Weighted Anderson clusters for a spin-(3/2, ½) Heisenberg strip with two sites, one triangle and one square per cell

Each cell n ∈ ℤ has spins aₙ and bₙ of lengths 3/2 and ½ (ħ = 1), and

H = Σₙ [aₙ·bₙ + bₙ·aₙ₊₂ + aₙ·aₙ₊₁ + bₙ·bₙ₊₂].

Bound the ground-state energy per cell, e, by sharing each coupling among its copies in a finite cluster, equally and then optimally.

Gaps come from the printed, rounded bounds.

If the translates of K add up to H, then e is at least K's lowest level. All bounds are verified and rounded outwards. On the consecutive sites b₁, a₂, b₂, a₃, b₃ (written b₁…b₃), equal shares give

K = (1/2) (a₂·b₂ + a₃·b₃) + b₁·a₃ + a₂·a₃ + b₁·b₃.

The sectors of K begin at −5.1471 for total spin ½ (6 multiplets), −4.436 for 3/2 (8), −2.620 for 5/2 (7), 0.192 for 7/2 (4) and 4 for 9/2 (1). So e ≥ −5.148.

The lowest multiplet has ⟨a₂·b₂⟩ = −1.17 and ⟨a₃·b₃⟩ = −0.28. To first order, moving part of a positive coupling to a copy with a higher mean raises the level. Optimizing and rounding gives

K = a₃·b₃ + b₁·a₃ + a₂·a₃ + b₁·b₃.

The sectors of K begin at −5 for total spin ½, −5 for 3/2, −3 for 5/2, 0 for 7/2 and 4 for 9/2. So e ≥ −5. These shares leave b₂ out altogether.

Matrix-product states of bond dimension χ give e ≤ −3.980 (χ = 2), −4.169 (χ = 4), −4.255 (χ = 8), −4.271 (χ = 16), −4.276 (χ = 32) and −4.277 (χ = 48). For 6 of the 9 clusters tried, picked by their results, the table has the lower bound with equal shares, that level's total spin, and the bound with optimized shares. A gap is the distance to −4.277 as a fraction of |e| ≈ 4.277.

cluster | spins | states | equal shares | total spin | gap | optimized | gap | time
b₁…b₃ | 5 | 128 | −5.148 | ½ | 20% | −5 | 17% | 0.02 s
b₁…a₄ | 6 | 512 | −4.75 | 1 | 11% | −4.474 | 4.6% | 0.03 s
b₁…b₄ | 7 | 1024 | −4.522 | 3/2 | 5.7% | −4.473 | 4.6% | 0.1 s
a₁…b₄ | 8 | 4096 | −4.619 | 0 | 8.0% | −4.470 | 4.5% | 0.3 s
b₁…b₅ | 9 | 8192 | −4.521 | ½ | 5.7% | −4.435 | 3.7% | 0.6 s
a₁…a₅ | 9 | 16384 | −4.487 | 3/2 | 4.9% | −4.396 | 2.8% | 1 s

So −4.396 ≤ e ≤ −4.277. The lower bound comes from the row a₁…a₅, whose shares are listed below. Optimized, b₁…a₄ already beats the −4.487 of nine spins with equal shares. On b₁…b₄ optimizing gains 0.049. With the rest kept equal, reweighting aₙ·bₙ alone recovers 74% of the unrounded gain; bₙ·aₙ₊₂ alone, 0.3%; aₙ·aₙ₊₁ alone, 8%; bₙ·bₙ₊₂ alone, under 0.1% (separate gains need not add up).

On a₁…a₅, the rounded shares below, listed from left to right, prove e ≥ −4.396. At the optimum, some state of the lowest level gives all copies of a term one mean. The means are uncertified.

term | copies' means at equal shares | new shares | common mean at the optimum | trial state
aₙ·bₙ | −1.04, −0.94, −0.74, −0.86 | 0.21, 0.08, 0.39, 0.32 | −0.942 | −0.934
bₙ·aₙ₊₂ | −0.92, −0.95, −1.14 | 0.56, 0.33, 0.11 | −0.981 | −0.934
aₙ·aₙ₊₁ | −2.98, −2.65, −2.57, −2.81 | 0.06, 0.28, 0.45, 0.21 | −2.691 | −2.616
bₙ·bₙ₊₂ | 0.14, 0.19 | 0.43, 0.57 | 0.219 | 0.206

With coupling J on bₙ·bₙ₊₂, the cluster b₁…b₃ has these rounded best shares. The upper bounds use χ ≤ 16.

J | equal-share bound | shares of aₙ·bₙ | e ≥ | e ≤
0.25 | −5.265 | 0, 1 | −5.1875 | −4.430
0.5 | −5.213 | 0, 1 | −5.125 | −4.377
1.5 | −5.290 | 0, 1 | −4.875 | −4.169
2 | −5.605 | 0, 1 | −5.25 | −4.076